Closed-walk bounds for the Γ-matrix Kitaev model on a four-coordinated tetragonal net, K = (1, 1)

Spins 3/2, each with five anticommuting Hermitian matrices Γ that square to 1, sit on an infinite four-coordinated tetragonal net. Its 3D cell has four sites (A1 to A4), and A3(−1,0,0) is A3 shifted by (−1,0,0) cells. Each cell's eight bonds form two symmetry classes:
class 1, K₁ = 1: A1–A3, A1–A3(−1,0,0), A2–A4, A2–A4(0,1,0) (making chains)
class 2, K₂ = 1: A1–A2, A1–A2(−1,−1,0), A3–A4(1,0,1), A3–A4(0,1,1) (making chains)
A site uses a different Γ for each of its bonds in H = Σ K ΓᵢΓⱼ. Bound the ground-state energy per site, e, without assuming a flux sector.

Bounds are rounded outwards (lower ones down, upper ones up), and any percentage after “over” down. Gaps come from the printed bounds.

Kitaev's mapping turns H into free Majorana fermions with conserved bond signs uᵢⱼ = −uⱼᵢ = ±1. For the best signs, e = −⟨|ε|⟩/2, averaged over the eigenvalues ε of Mᵢⱼ = iKuᵢⱼ. Row sums show |ε| ≤ 4. The moments μₙ = ⟨εⁿ⟩ count closed walks, and odd loops cancel against their reverses. Let w₁, w₂, w₃, w₄, w₅ be the mean product of iu around these loops, from −1 (π flux) to 1:
w₁: A1–A2–A4–A2(0,−1,0)–A1(1,0,0)–A3, two hexagons a cell
w₂: A1–A2–A4(0,1,0)–A3(0,0,−1)–A4(1,0,0)–A2(1,0,0)–A1(1,0,0)–A3, eight octagons a cell
w₃: A1–A2–A1(1,1,0)–A2(1,1,0)–A4(1,1,0)–A2(1,0,0)–A1(1,0,0)–A3, four octagons a cell
w₄: A1–A2–A4(0,1,0)–A2(0,1,0)–A1(0,1,0)–A2(−1,0,0)–A4(−1,0,0)–A2(−1,−1,0), four octagons a cell
w₅: A1–A2–A1(1,1,0)–A3(0,1,0)–A4(1,1,1)–A3(1,0,0)–A1(1,0,0)–A3, four octagons a cell
With ΣK² = 4 at A1,
  μ₂ = 4
  μ₄ = 28
  μ₆ = 232 + 6w₁
  μ₈ = 2092 + 144w₁ + 32w₂ + 16w₃ + 16w₄ + 16w₅
  μ₁₀ = 19864 + 2430w₁ + 960w₂ + 480w₃ + 480w₄ + 480w₅ + 340v
where −1 ≤ v ≤ 1 averages the 68 further loops a cell that 10 steps can trace.

Cauchy–Schwarz gives e ≥ −√μ₂/2 ≥ −1.0000. An even polynomial that touches t = |ε| from above at 1 and 3 uses more:
  171 + 235t² − 23t⁴ + t⁶ − 384t = (t − 1)²(t − 3)²(19 + 8t + t²) ≥ 0.
Averaging gives 384⟨|ε|⟩ ≤ 699 + 6w₁, which is at most 705, at w₁ = 1. So e ≥ −235/256 > −0.9180.

For a trial sector, take u = 1 along each bond as listed, but −1 on A1–A2(−1,−1,0), A3–A4(1,0,1), A1(0,0,1)–A3(0,0,1), A1(0,0,1)–A2(0,0,1), A1(0,1,0)–A3(0,1,0) and A3(0,1,1)–A4(1,1,2), repeated by (1,1,2), (1,1,0) and (1,−1,0). Then w₁ = 1, w₂ = 0, w₃ = −1, w₄ = −1 and w₅ = 0, and this sector has μ₄ = 28 and μ₆ = 238. Hölder's inequality gives e ≤ −√(μ₂³/μ₄)/2 ≤ −0.7559, and polynomials under |ε| of degree 8, 12 and 32 give −0.8436, −0.8691 and −0.8909. An uncertified band sum is −0.8923.

Any even polynomial above |ε| on [0, 4] bounds e from below once every loop is given its worst flux. A linear program picks one of each degree, and Sturm's theorem checks it. An entry keeps the bound of an earlier polynomial, of the same or a lower degree, where that is higher. The last two columns describe the uncertified optimum, and like the gap they use the loop relations.
degree | loop types | e ≥ | with loop relations | relative gap to −0.8909 | touches at t | w₁, w₂, w₃, w₄
2 | 0 | −1.0000 | −1.0000 | 12% | 2.0 | –
4 | 0 | −0.9533 | −0.9533 | 7.0% | 1.7, 4.0 | –
6 | 1 | −0.9128 | −0.9128 | 2.5% | 1.3, 3.0 | 1
8 | 5 | −0.9104 | −0.9076 | 1.9% | 1.2, 2.9, 4.0 | 1, 0, −1, −1
10 | 18 | −0.9086 | −0.8994 | 0.95% | 1.0, 2.3, 3.2 | 1, −0.33, −0.33, −0.33
12 | 64 | −0.9086 | −0.8980 | 0.80% | 0.9, 2.2, 3.2, 4.0 | 1, 0, −1, −1
14 | 387 | −0.9086 | −0.8963 | 0.61% | 0.9, 2.1, 3.0, 3.4 | 0.71, −0.22, −0.56, −0.56
Two loops of type 2 merge into one of type 4, whose sign is their product. That relation requires −2w₂ − w₄ ≤ 1. Without the relations, the optimum at degree 8 has w₂ = −1 and w₄ = −1, which makes the left side 3.

The best lower bound is the table's entry for degree 14 with loop relations, from a separate polynomial that isn't printed. So −0.8963 ≤ e ≤ −0.8909. At degree 14 with the loop relations, w₁ ≤ −0.48 would force e ≥ −0.8907, so over 26% of those hexagons have zero flux; and w₂ ≥ 0.52 would force e ≥ −0.8908, so over 24% of those octagons have π flux; and w₃ ≥ 0.75 would force e ≥ −0.8907, so over 12% of those octagons have π flux. The 0.0054 between the bounds is too wide for this energy argument to fix the sign of w₁, w₂ or w₃. Only w₁, w₂ and w₃ were tested in this way.